Frustrating spins 1/2 on a pair of butterflies linked at the bodies

All 8 sites have spin s = 1/2. H = Σ J Sᵢ·Sⱼ over 12 bonds:
J = 2 on 1–3, 1–4, 2–3, 2–4, 5–7, 5–8, 6–7, 6–8
J = −1 on 1–5, 2–6
J = x on 1–2, 5–6
As x rises from 0, bound the first point x* at which the ground state's total spin changes.

Bounds are rounded outwards (lower ones down, upper ones up), and the intercepts and slopes of the states' lines are rounded up.

Write H = A + xB. For x ≤ 0, Lieb–Mattis applies to the sublattices {1,2,5,6} and {3,4,7,8}, of spins 4×1/2 = 2 and 4×1/2 = 2, so S = 0. Let E be the lowest energy with S = 0, and F that of the other 4 sectors. Certified diagonalization (<0.1 s) gives, at x = 0:
S | multiplets | energy ≥ | slope ⟨B⟩ ≤
0 | 14 | −8.084 | 0.499
1 | 28 | −6.355 | 0.501
2 | 20 | −4.222 | 0.498
3 | 7 | −0.501 | 0.501
The one sector left out has energy ≥ 3.499.

Split B into solvable pieces:
  S₁·S₂ ≥ −(1/2)×(1/2 + 1) = −0.75; likewise S₅·S₆
So B ≥ −2×0.75 = −1.5. By Weyl, F ≥ −6.355 − 1.5x while E's state at x = 0 gives E ≤ −8.083 + 0.499x, so x* ≥ 1.728/1.999 ≥ 0.864.

E and F are concave, so they lie above their chords and below their states' lines ⟨A⟩ + x⟨B⟩. The spin holds while one of E's lines is under F's chords, and has changed once one of F's lines is under E's chords.
x = 2: E ≥ −7.09 with line −8.077 + 0.494x, and F ≥ −5.355 (S = 1) with line −6.354 + 0.501x.
  [0, 2] is safe: at worst, at 0, −8.083 < −6.355.

So S = 0 for every x up to 2, and x* is larger, if it exists. Classical spins start to cant near 2.00. Further diagonalization finds a ground state with S = 0 at x = 3, 5 and 10.